Relaxation rate of a birth–death process with division

A count n = 0, 1, 2, … rises by one at rate b(n) = 3 + 2n (inflow + division) and falls by one at rate d(n) = 4n + 3n/(n + 3) (decay + Michaelis–Menten removal). Bound the generator's gap Δ, with no cut-off on n.

Bounds are rounded outwards (lower ones down, upper ones up), and the constant B in Hardy's inequality is rounded up. Percentages come from the printed bounds.

For any observable f, the differences f(n+1) − f(n) decay under a tridiagonal matrix whose row n is −d(n), a(n) = b(n) + d(n+1), −b(n+1). Constants drop out, so its lowest level is Δ. A positive trial vector with successive ratios v(n) gives Chen's Barta-type bound Δ ≥ inf κ(n), κ = a(n) − d(n)/v(n−1) − b(n+1)v(n).
With v = 1, κ = (2n² + 14n + 33)/[(n + 3)(n + 4)], and runs 2.75, 2.45, 2.3, 31/14, 121/56, 2.125, …. Its infimum is the limit n → ∞, so Δ ≥ 2.
With v = 21/20, κ = (38n³ + 1061n² + 5841n + 12600)/[420(n + 3)(n + 4)], and runs 2.5, 977/420, 961/420, 323/140, 2.35, 29/12, …. Its least value is at n = 2, so Δ ≥ 961/420.

From π(n+1)/π(n) = b(n)/d(n+1), the equilibrium π runs 0.428, 0.271, 0.147, 0.076, 0.039, 0.019, 0.0097, 0.0049, 0.0024, …, with median 1. Hardy's inequality gives Δ ≥ 1/(4B), where B is the largest product of a tail's probability and the resistance Σ1/(πb) between it and the median. From the unrounded π, the largest on each side are 1/b(0) = 1/3 for n = 0 and 0.154 × 1.71 for n ≥ 3. So Δ ≥ 1/(4 × 0.334) ≥ 0.748.

To force κ ≥ x, take p(n) = b(n+1)v(n) from the pivots p(n) = a(n) − x − b(n)d(n)/p(n−1):
n | b | d | a | p at x = 2.38, rounded down | at 2.39, up
0 | 3 | 0 | 7.75 | 5.37 | 5.36
1 | 5 | 4.75 | 14.2 | 7.397 | 7.38
2 | 7 | 9.2 | 20.5 | 9.413 | 9.384
3 | 9 | 13.5 | 187/7 | 11.42 | 11.38
4 | 11 | 124/7 | 32.875 | 13.43 | 13.37
5 | 13 | 21.875 | 39 | 15.44 | 15.35
6 | 15 | 26 | 45.1 | 17.46 | 17.31
7 | 17 | 30.1 | 563/11 | 19.49 | 19.24
8 | 19 | 376/11 | 57.25 | 21.54 | 21.11
9 | 21 | 38.25 | 823/13 | 23.63 | 22.87
10 | 23 | 550/13 | 971/14 | 25.79 | 24.42
11 | 25 | 649/14 | 75.4 | 28.08 | 25.56
12 | 27 | 50.4 | 81.4375 | 30.59 | 25.81
13 | 29 | 54.4375 | 1487/17 | 33.48 | 23.92
14 | 31 | 994/17 | 93.5 | 36.98 | 15.34
15 | 33 | 62.5 | 1891/19 | 41.37 | −37.31
16 | 35 | 1264/19 | 105.55 | 46.88 | –
17 | 37 | 70.55 | 781/7 | – | –
As p(16) ≥ (5/4)b(17), continue with v = 5/4. Then κ(17 + j) − 2.38 ≥ (30j³ + 1637j² + 29107j + 168060)/[100(j + 20)(j + 21)] ≥ 0, so Δ ≥ 2.38. The pivot −37.31 shows that a finite block has a level at or below 2.39, so Δ ≤ 2.39.

The same two tests, with x optimized:
pivots kept | tail v | Δ ≥ | Δ ≤ | width over the best upper bound | seconds
4 | 21/20 | 2.354 | 3.38 | 43% | 0.06
7 | 21/20 | 2.366 | 2.64 | 11% | 0.05
11 | 51/50 | 2.38323 | 2.424 | 1.7% | 0.06
14 | 51/50 | 2.38344 | 2.3923 | 0.37% | 0.06
18 | 51/50 | 2.38356 | 2.38457 | 0.042% | 0.06
21 | 51/50 | 2.38358 | 2.38377 | 0.0080% | 0.06
25 | 51/50 | 2.38358 | 2.38361 | 0.0013% | 0.07

So 2.38358 ≤ Δ ≤ 2.38361, a width of 0.0013% of the upper bound. Hardy reaches 31% of that bound, and v = 21/20 reaches 96%. The test function n has ⟨b⟩/Var n ≈ 5.36/2.24, about 1.00 times that bound (uncertified).